Temple and Lehmann bounds for a hollow exponential well in the p wave

In the continuum in three dimensions, H = −∇² + V(r) (ħ = 1, mass ½), with V(r) = −30r e^(−r). Bound the lowest level E with ℓ = 1, using N-term polynomials in r times r² e^(−1.5r) or in r² times r² e^(−0.5r²) as reduced radial functions. Errors are relative to the binding energy.

Bounds are rounded outwards (lower ones down, upper ones up), and Temple's parameter ρ is rounded down. Errors and the gap come from the printed numbers.

Temple's bound, E ≥ ⟨H⟩ − σ²/(ρ − ⟨H⟩) with σ² = ⟨H²⟩ − ⟨H⟩², follows from (H − E)(H − ρ) ≥ 0. It needs a ρ above ⟨H⟩ and no higher than the rest of this sector's spectrum. Interval arithmetic shows V + 2/r² ≥ −0.008 + 0.3042/sinh²(0.39r) − 13.979511 sech²(0.39r). That Pöschl–Teller potential, a constant plus α²s(s − 1)/sinh²(αr) − α²b(b + 1) sech²(αr) with α = 0.39, s = 2 and b = 9.1, adds −α²(b − s − 2n)² to that constant for n nodes. It therefore has its second level at −0.008 − (0.39·5.1)² ≈ −3.964, so take ρ = −4. For reference, node counting gives −7.122570 < E < −7.122569. The tables give the N-term Ritz upper bound, that state's variance and Temple bound, and Lehmann's lower bound. Brackets give errors from the middle of the node count's interval.

For u = r² e^(−1.5r), Hu/u = 6/r − 2.25 − 30r e^(−r). ⟨1/r⟩ = 3/4 = 0.75 and ⟨r e^(−r)⟩ = 1215/4096 ≈ 0.296631, so ⟨H⟩ ≈ −6.64893. The square is 36/r² − 27/r + 5.0625 − 360e^(−r) + 135r e^(−r) + 900r²e^(−2r), so ⟨H²⟩ ≈ 27.000 − 20.250 + 5.063 − 85.430 + 40.045 + 83.981 ≈ 50.409 and σ² ≈ 6.201. Temple subtracts 6.201/2.649 ≈ 2.341.
With u normalized and ru added, the matrices of 1, H and H² are S ≈ [[1, 1.66667], [1.66667, 3.33333]], H ≈ [[−6.64893, −11.0984], [−11.0984, −19.8597]] and G ≈ [[50.4088, 76.571], [76.571, 130.531]]. From the unrounded entries, Ritz's equation is λ² + 9.05065λ + 15.9684 ≈ 0. Lehmann's bound, the best Temple bound in the span, is the root below ρ of det(G − ρH − λ(H − ρS)), here λ² − 2.35873λ − 77.0601 ≈ 0.
N | Ritz | its σ² | its Temple bound | Lehmann
1 | −6.64 (6.8%) | 6.20 | −8.99 (26%) | −8.99 (26%)
2 | −6.64 (6.8%) | 6.09 | −8.95 (26%) | −7.68 (7.8%)
3 | −6.986 (1.9%) | 1.06 | −7.35 (3.2%) | −7.27 (2.1%)
4 | −7.091 (0.44%) | 1.06 | −7.44 (4.5%) | −7.26 (1.9%)
6 | −7.106 (0.23%) | 0.380 | −7.23 (1.5%) | −7.152 (0.41%)
8 | −7.1215 (0.015%) | 0.0801 | −7.148 (0.36%) | −7.134 (0.16%)
At N = 8 (50 ms), the Ritz state's innermost 1% of probability carries 84% of σ², and its outermost 1% carries 3%.

For u = r² e^(−0.5r²), Hu/u = 5 − r² − 30r e^(−r). ⟨r²⟩ = 5/2 = 2.5 and ⟨r e^(−r)⟩ ≈ 0.31985082, so ⟨H⟩ ≈ −7.0955246. The square is 25 − 10r² + r⁴ − 300r e^(−r) + 60r³e^(−r) + 900r²e^(−2r), so ⟨H²⟩ ≈ 25.000000 − 25.000000 + 8.750000 − 95.955246 + 43.745361 + 94.096922 ≈ 50.63704 and σ² ≈ 0.29057. Temple subtracts 0.29057/3.0955 ≈ 0.09387.
Adding r²u gives S ≈ [[1, 2.5], [2.5, 8.75]], H ≈ [[−7.09552, −18.1227], [−18.1227, −54.3853]] and G ≈ [[50.637, 130.134], [130.134, 363.142]]. From the unrounded entries, Ritz's equation is λ² + 10.34308λ + 22.98418 ≈ 0. Lehmann's is λ² + 9.09658λ + 13.8067 ≈ 0.
N | Ritz | its σ² | its Temple bound | Lehmann
1 | −7.095 (0.39%) | 0.291 | −7.190 (0.95%) | −7.190 (0.95%)
2 | −7.1107 (0.17%) | 0.201 | −7.176 (0.75%) | −7.172 (0.69%)
3 | −7.111 (0.16%) | 0.193 | −7.174 (0.72%) | −7.170 (0.67%)
4 | −7.1182 (0.061%) | 0.0972 | −7.150 (0.39%) | −7.145 (0.31%)
6 | −7.1215 (0.015%) | 0.0325 | −7.1320 (0.13%) | −7.1311 (0.12%)
8 | −7.12227 (0.0042%) | 0.0120 | −7.1262 (0.051%) | −7.1259 (0.047%)
At N = 8 (1.1 s), the Ritz state's innermost 1% of probability carries 56% of σ², and its outermost 1% carries 8%. The node count's ρ = −3.5 would take Lehmann's bound to −7.1238 (0.017%).

With ρ = −4, the tables give at best −7.1259 ≤ E ≤ −7.12227, a gap of 0.051%.